Spin conditions in density-matrix bounds: HNOH, (5e, 4o)

The model geometry is planar Cs, with these bond lengths in Å: N–O 1.34; N–H1 1.03; O–H2 0.97. Angles: H1–N–O 101°, H2–O–N 105°. Dihedral: H1–N–O–H2 180°. H is the Coulomb Hamiltonian of 5 electrons in the 4 natural orbitals of a ²A″ CASSCF/cc-pVDZ solution, with 6 inner orbitals (6 a′) kept full. This finite model is defined by its integrals in double precision, and its lower bounds say nothing about the continuum.

Orbitals (Cs labels; main atomic weights):
1 (a″): π(N–O); O 2p 84%, N 2p 16%
2 (a′): σ(N–O); O 2p 56%, N 2p 40%
3 (a″): π*(N–O); N 2p 83%, O 2p 16%
4 (a′): σ*(N–O); N 2p 47%, O 2p 32%

The determinant Φ with occupations |2210⟩ and unpaired spins up lies at −130.3890 hartree. E is H's lowest doublet eigenvalue, in millihartree (mEh) from there, and −E will be called the correlation energy. How much does each way of imposing the spin tighten the lower bound, and can the bounds order the doublet and the quartet of this H?

Energy bounds are rounded outwards (lower ones down, upper ones up). The gaps and percentages that follow come from the printed numbers, and are rounded up where marked ≤.

⟨H⟩ is linear in the one- and two-electron density matrices (the moments), so its minimum under conditions that every state obeys is a lower bound, here certified in interval arithmetic. The minimizing moments are called the optimum. With annihilators a, occupations n = a†a and their total N, ⟨B†B⟩ ≥ 0 for any linear combination B of monomials aa (D), a†a† (Q) or a†a (G). For aaa (T1) or a†aa (T2), the three-electron terms cancel in ⟨B†B + BB†⟩ ≥ 0. T2′ is ⟨B†B + CC†⟩ ≥ 0, where C is of type a†aa and B adds single annihilators to it.

Full CI (10 ²A″ functions) gives a state Ψ with the leading weights |2210⟩ 0.9770, |2012⟩ 0.0117, |1121⟩ 0.0102, |2111⟩ 0.0005, |1022⟩ 0.0003, |0212⟩ 0.0003 and occupations 1.989, 1.965, 1.011, 0.035. Ψ proves E ≤ −41.048 and is numerically exact, so a lower bound's gap to that is its own slack. The lowest quartet (⁴A′, led by |1211⟩ 0.989, |1112⟩ 0.011) is at most 528.550.

With only ⟨X(N − 5)⟩ = 0, for X = 1 or a†a, every spin is admitted. ⟨X(S_z − 1/2)⟩ = 0 admits every S ≥ 1/2. ⟨S²⟩ = 3/4 can also be put on spin-averaged moments. One can also fix ⟨S²⟩ together with any S_z of the doublet. In the top component, S_z = 1/2, which is Ψ's and has 3 ↑ and 2 ↓ electrons, ⟨S₋S₊⟩ = 3/4 − 1/2×3/2 = 0, so ⟨XS₊⟩ = 0 as well.

Lower bounds on E, with gaps over the correlation energy:
imposed | moments | DQG | DQG+T1 | DQG+T1+T2′ | seconds | ⟨S²⟩ at DQG
no spin | 50 | −42.797 (4.3%) | −41.914 (2.1%) | −41.124 (0.19%) | 0.07/0.08/0.2 | 0.75
S², averaged | 50 | −42.749 (4.1%) | −41.684 (1.5%) | −41.105 (0.14%) | 0.06/0.08/0.2 | 0.75
S_z = 1/2 alone | 110 | −41.531 (1.2%) | −41.049 (≤ 0.0025%) | −41.049 (≤ 0.0025%) | 0.1/0.2/0.3 | 0.75
S², S_z = 1/2, S₊ | 110 | −41.529 (1.2%) | −41.049 (≤ 0.0025%) | −41.049 (≤ 0.0025%) | 0.1/0.1/0.3 | 0.75

The top component closes 72% of the averaged DQG gap.

Even in the top component, the DQG optimum violates T1, for example on orbitals 1 [π(N–O)], 2 [σ(N–O)], 3 [π*(N–O)] and 4 [σ*(N–O)]. Take B₁ = a₄↓a₄↑a₃↓ and B₂ = a₄↓a₂↑a₁↓ (braces are anticommutators).
rounded mean of | Ψ | DQG
{B₁†, B₁} = n₃↓n₄↑n₄↓ + (1−n₃↓)(1−n₄↑)(1−n₄↓) = 1 − n₃↓ − n₄↑ − n₄↓ + n₃↓n₄↑ + n₃↓n₄↓ + n₄↑n₄↓ | 0.97732 | 0.97665
{B₂†, B₂} = n₁↓n₂↑n₄↓ + (1−n₁↓)(1−n₂↑)(1−n₄↓) | 0.00600 | 0.00625
{B₁†, B₂} = [n₄↓ + (1−n₄↓)]a†₃↓a†₄↑a₂↑a₁↓ = a†₃↓a†₄↑a₂↑a₁↓ | 0.07634 | 0.07914
In the last column the cross term's size exceeds the Cauchy–Schwarz limit √(0.97665×0.00625) = 0.07813. For B = B₁ − 12B₂, ⟨B†B + BB†⟩ = 0.97665 + 144×0.00625 − 24×0.07914 = −0.02271, against 0.00916 in Ψ. Alone, this 2×2 block gives E ≥ −41.508, closing 4.4% of the gap.

With averaged moments, the DQG optimum violates T1, for example on orbitals 2 [σ(N–O)], 3 [π*(N–O)] and 4 [σ*(N–O)]. Take B₁ = a₄↑a₃↑a₂↓ and B₂ = a₄↑a₃↓a₂↑.
rounded mean of | averaged Ψ | DQG
{B₁†, B₁} = n₂↓n₃↑n₄↑ + (1−n₂↓)(1−n₃↑)(1−n₄↑) = 1 − n₂↓ − n₃↑ − n₄↑ + n₂↓n₃↑ + n₂↓n₄↑ + n₃↑n₄↑ | 0.0053 | 0.0028
{B₂†, B₂} = n₂↑n₃↓n₄↑ + (1−n₂↑)(1−n₃↓)(1−n₄↑) | 0.0006 | −0.0002
{B₁†, B₂} = [n₄↑ + (1−n₄↑)]a†₂↓a†₃↑a₃↓a₂↑ = a†₂↓a†₃↑a₃↓a₂↑ | −0.0002 | 0.0030
The last column's −0.0002 for B₂ is already impossible, and the cross term makes it worse. For B = B₁ − B₂, ⟨B†B + BB†⟩ = 0.0028 − 0.0002 − 2×0.0030 = −0.0034, against 0.0063 in the averaged Ψ.

With averaged moments, the DQG optimum violates T2, for example on orbitals 2 [σ(N–O)], 3 [π*(N–O)] and 4 [σ*(N–O)]. Take B₁ = a†₃↓a₄↑a₂↓ and B₂ = a†₃↑a₄↑a₂↑.
rounded mean of | averaged Ψ | DQG
{B₁†, B₁} = n₂↓(1−n₃↓)n₄↑ + (1−n₂↓)n₃↓(1−n₄↑) = n₃↓ − n₂↓n₃↓ + n₂↓n₄↑ − n₃↓n₄↑ | 0.0053 | 0.0026
{B₂†, B₂} = n₂↑(1−n₃↑)n₄↑ + (1−n₂↑)n₃↑(1−n₄↑) | 0.0006 | −0.0004
{B₁†, B₂} = −[n₄↑ + (1−n₄↑)]a†₂↓a†₃↑a₃↓a₂↑ = −a†₂↓a†₃↑a₃↓a₂↑ | 0.0002 | −0.0030
The last column's −0.0004 for B₂ is already impossible, and the cross term makes it worse. For B = B₁ + B₂, ⟨B†B + BB†⟩ = 0.0026 − 0.0004 − 2×0.0030 = −0.0038, against 0.0063 in the averaged Ψ.

The quartet is bounded with averaged moments and ⟨S²⟩ = 15/4. With the top component's bounds and the two trial energies, that encloses its height above the doublet.
conditions | quartet ≥ | at least | at most
DQG | 528.549 | 528.549 − (−41.048) = 569.597 | 528.550 − (−41.529) = 570.079
DQG+T1 | 528.549 | 528.549 − (−41.048) = 569.597 | 528.550 − (−41.049) = 569.599
DQG+T1+T2′ | 528.549 | 528.549 − (−41.048) = 569.597 | 528.550 − (−41.049) = 569.599
DQG proves that the doublet is the lower of the two in these orbitals, and the last rung pins the splitting to a width of 0.002, or 0.00035% of the trial energies' difference.